Sum-rule bounds on the frontier π polarizability of isoquinoline

Isoquinoline, C₉H₇N, has the SMILES c1ccc2cnccc2c1, whose order numbers its heavy atoms. It is held planar, with these (y, z) in Å: C1 (0.61, −2.25), C2 (−0.81, −2.22), C3 (−1.48, −1.02), C4 (−0.76, 0.20), C5 (−1.40, 1.47), N6 (−0.76, 2.63), C7 (0.60, 2.59), C8 (1.34, 1.43), C9 (0.67, 0.18), C10 (1.34, −1.08). Hydrogens lie on the outer bisectors, with C–H = 1.09 Å. Ĥ is the Coulomb Hamiltonian of 8 of its 10 valence π electrons (60 electrons in all are frozen) in 8 orbitals: π₂² π₃² π₄² π₅² of Hartree–Fock (RHF) in 6-31G, and the lowest 4 of the 5 virtual π combinations closest to the STO-3G space. Its rounded integrals define a finite-basis problem, not the continuum one. Energies are in Eh, with totals counted from E(RHF) = −399.189 Eh. The Fock levels are π₂ −0.479 (21% on N6), π₃ −0.402 (22% on C8), π₄ −0.347 (25% on C4), π₅ −0.303 (19% on C10), π₆ 0.149 (22% on C5), π₇ 0.188, π₈ 0.275 and π₉ 0.351. Percentages are uncertified weights of orbitals on atoms and, below, of vectors in excitations i → a of the RHF determinant (only the largest are listed).

ψ is the lowest of 1764 ¹A′ states (in Cs). An excited state n, at ω above it, has strength s = |⟨n|Z|ψ⟩|², where Z sums the electrons' coordinates. Bound α_zz = 2Σs/ω, and likewise α_yy, in atomic units, from the sums m_k = Σsωᵏ, which are expectation values in ψ, and a sharp floor under ω. Bounds are rounded outwards. Widths are taken from the printed bounds; other table entries, intermediate steps and diagnostics use unrounded values.

Z takes ψ into 1763 excited ¹A′ states, as 43% π₅ → π₇ and 41% π₄ → π₆. The lowest (33% π₅ → π₇) has ω ≥ Δ = 0.248. Both ψ and Δ come from an untimed diagonalization, and are then verified. The sums are m₀ = 10.3560, m₁ = 4.07769, m₂ = 1.67752 and m₃ = 0.753653. Putting every ω at Δ gives Unsöld's α_zz ≤ 2m₀/Δ = 20.712/0.248 ≈ 83.6. The mean is a₁ = m₁/m₀ = 0.39375, so by convexity α_zz ≥ 20.712/0.39375 ≈ 52.6. With the variance b₁² = m₂/m₀ − a₁² ≈ 0.00695, the worst case is a 2×2 matrix with elements a₁, b₁ and a* that has one level at Δ. That needs a* = 0.248 + 0.00695/(0.39375 − 0.248) ≈ 0.296, so α_zz ≤ 20.712/(0.39375 − 0.00695/0.2956) ≈ 56.0. From m₃ the true element is a₂ ≈ 0.9011, and 20.712/(0.39375 − 0.00695/0.9011) ≈ 53.65 is a lower bound again. In general the sums through m_2k fix k Lanczos steps, and α_zz = 2m₀/(a₁ − b₁²/(a₂ − b₂²/…)). As the derivatives of 1/ω alternate in sign, this is too low when cut off after a_k (Gauss), and too high when closed by the a* that puts a pole at Δ (Radau):
k | a_k | b_k | a* | α_zz ≥ | ≤ | width/middle
1 | 0.3938 | 0.08334 | 0.2956 | 52.6 | 56.0 | 6.3%
2 | 0.9011 | 0.2880 | 0.3850 | 53.65 | 54.00 | 0.65%
3 | 1.135 | 0.4511 | 0.5193 | 53.746 | 53.804 | 0.11%
4 | 1.331 | 0.5155 | 0.5753 | 53.762 | 53.775 | 0.024%

The 4 steps take 12 ms. At k = 2, Gauss puts the rounded strengths 10.10 at 0.380 and 0.26 at 0.914, and Radau 0.59 at 0.248, 9.62 at 0.393 and 0.14 at 1.039. The uncertified spectrum's main lines are 2.97 at 0.365 (18% π₅ → π₇), 4.09 at 0.379 (32% π₄ → π₇) and 2.36 at 0.381 (30% π₄ → π₇). Radau's pole at Δ gives 8.8% of its bound, but the real level only 0.00072% of α_zz. The upper side has 66% of the unrounded slack. The oscillator strengths sum to 2m₁ = 8.16, against 8 active electrons.

Y takes ψ into 1763 excited ¹A′ states, as 31% π₅ → π₆, 28% π₄ → π₇ and 27% π₃ → π₈. The lowest (33% π₅ → π₇) has ω ≥ Δ = 0.248. Here m₀ = 6.856, so α_yy ≤ 13.71/0.248 ≈ 55.3, and then:
k | a_k | b_k | a* | α_yy ≥ | ≤ | width/middle
1 | 0.4391 | 0.1020 | 0.3024 | 31.2 | 33.9 | 8.3%
2 | 0.6618 | 0.3195 | 0.5320 | 32.38 | 32.89 | 1.6%
3 | 0.9081 | 0.3621 | 0.5966 | 32.63 | 32.74 | 0.34%
4 | 1.226 | 0.4949 | 0.6370 | 32.675 | 32.700 | 0.076%

By each table's last row, the difference α_zz − α_yy lies in [21.062, 21.100], and its sign is settled at k = 1. At a frequency ν < 0.248, 2/ω becomes 1/(ω − ν) + 1/(ω + ν). At k = 4, the ν² coefficient of α_zz lies in [372.8, 374.4], and α_zz(ν) in:
ν | k = 1 | k = 2 | k = 4
0.074 | [54.5, 59.0] | [55.74, 56.26] | [55.886, 55.909]
0.15 | [61.5, 72.5] | [63.4, 65.1] | [63.73, 63.85]
0.22 | [76.4, 143.7] | [80.3, 93.9] | [81.1, 82.6]